A sum of squares for two coupled anharmonic coordinates

(a) A particle in two dimensions has H = −∇² + V with V = x⁴ + 4x²y² + y⁴/4 + 4x² (ħ²/2m = 1). E₀ is its lowest energy. Enclose E₀ between a sum of squares and a Gaussian.
(b) As in (a), with V = x⁴ + 4x²y² + 2y⁴ + 4x².
(c) As in (a), with V = x⁴ + 4x²y² + 4y⁴ + 4x².

Bounds are rounded outwards (lower ones down, upper ones up). Gaps and percentages come from the rounded numbers as printed.

(a) For any real vector field W, H = ΣAᵢ†Aᵢ + U with Aᵢ = ∂ᵢ + Wᵢ and U = V + div W − |W|². So E₀ ≥ min U.

W = (x, y) has div W = 2 and |W|² = x² + y², so
  U = x⁴ + 4x²y² + y⁴/4 + 3x² − y² + 2
    = x⁴ + (1/4)(y² − 2)² + 4x²y² + 3x² + 1
and E₀ ≥ 1.

W = (9x/4, 3y/4) has div W = 3 and |W|² = 81x²/16 + 9y²/16, so
  U = x⁴ + 4x²y² + y⁴/4 − 17x²/16 − 9y²/16 + 3
    = (x² + 3y²/8 − 17/32)² + (7/64)(y² − 3/4)² + 13x²y²/4 + 85/32
and E₀ ≥ 85/32 > 2.656.

Upper bound. Let ψ² be Gaussian with variances (α, β) and mean 0, so that its kinetic energy is 1/(4α) + 1/(4β). Here ⟨V⟩ = 3α² + 4αβ + 3β²/4 + 4α. With α = 1/5 and β = 2/5, E₀ ≤ (5/4 + 5/8) + (3/25 + 8/25 + 3/25 + 4/5) = 647/200 = 3.235.

So 2.656 ≤ E₀ ≤ 3.235, a gap of 18% of the zero-point energy. Numerically (uncertified) E₀ ≈ 3.2047. On the same scale the lower bounds 1.000 and 2.656 miss it by 69% and 17%, and the upper by 0.95%.

(b) W = (3x/2, 3y/2) has div W = 3 and |W|² = 9x²/4 + 9y²/4, so
  U = x⁴ + 4x²y² + 2y⁴ + 7x²/4 − 9y²/4 + 3
    = (x² + y² − 5/8)² + (y² − 1/2)² + 2x²y² + 3x² + 151/64
and E₀ ≥ 151/64 > 2.359.

W = (7x/3, 3y/2) has div W = 23/6 and |W|² = 49x²/9 + 9y²/4, so
  U = x⁴ + 4x²y² + 2y⁴ − 13x²/9 − 9y²/4 + 23/6
    = (x² + 5y²/4 − 13/18)² + (7/16)(y² − 32/63)² + 3x²y²/2 + 7255/2268
and E₀ ≥ 7255/2268 > 3.198.

Upper bound. Here ⟨V⟩ = 3α² + 4αβ + 6β² + 4α. With α = 3/16 and β = 1/4, E₀ ≤ (4/3 + 1) + (27/256 + 3/16 + 3/8 + 3/4) = 2881/768 < 3.752.

So 3.198 ≤ E₀ ≤ 3.752, a gap of 15% of the zero-point energy. Numerically (uncertified) E₀ ≈ 3.7167. On the same scale the lower bounds 2.359 and 3.198 miss it by 37% and 14%, and the upper by 0.95%.

(c) W = (2x, 2y) has div W = 4 and |W|² = 4x² + 4y², so
  U = x⁴ + 4x²y² + 4y⁴ − 4y² + 4
    = x⁴ + 4(y² − 1/2)² + 4x²y² + 3
and E₀ ≥ 3.

W = (7x/3, 5y/3) has div W = 4 and |W|² = 49x²/9 + 25y²/9, so
  U = x⁴ + 4x²y² + 4y⁴ − 13x²/9 − 25y²/9 + 4
    = (x² + 7y²/4 − 13/18)² + (15/16)(y² − 2/15)² + x²y²/2 + 1402/405
and E₀ ≥ 1402/405 > 3.46.

Upper bound. Here ⟨V⟩ = 3α² + 4αβ + 12β² + 4α. With α = 1/5 and β = 1/5, E₀ ≤ (5/4 + 5/4) + (3/25 + 4/25 + 12/25 + 4/5) = 203/50 = 4.06.

So 3.46 ≤ E₀ ≤ 4.06, a gap of 15% of the zero-point energy. Numerically (uncertified) E₀ ≈ 4.024. On the same scale the lower bounds 3.00 and 3.46 miss it by 25% and 14%, and the upper by 0.89%.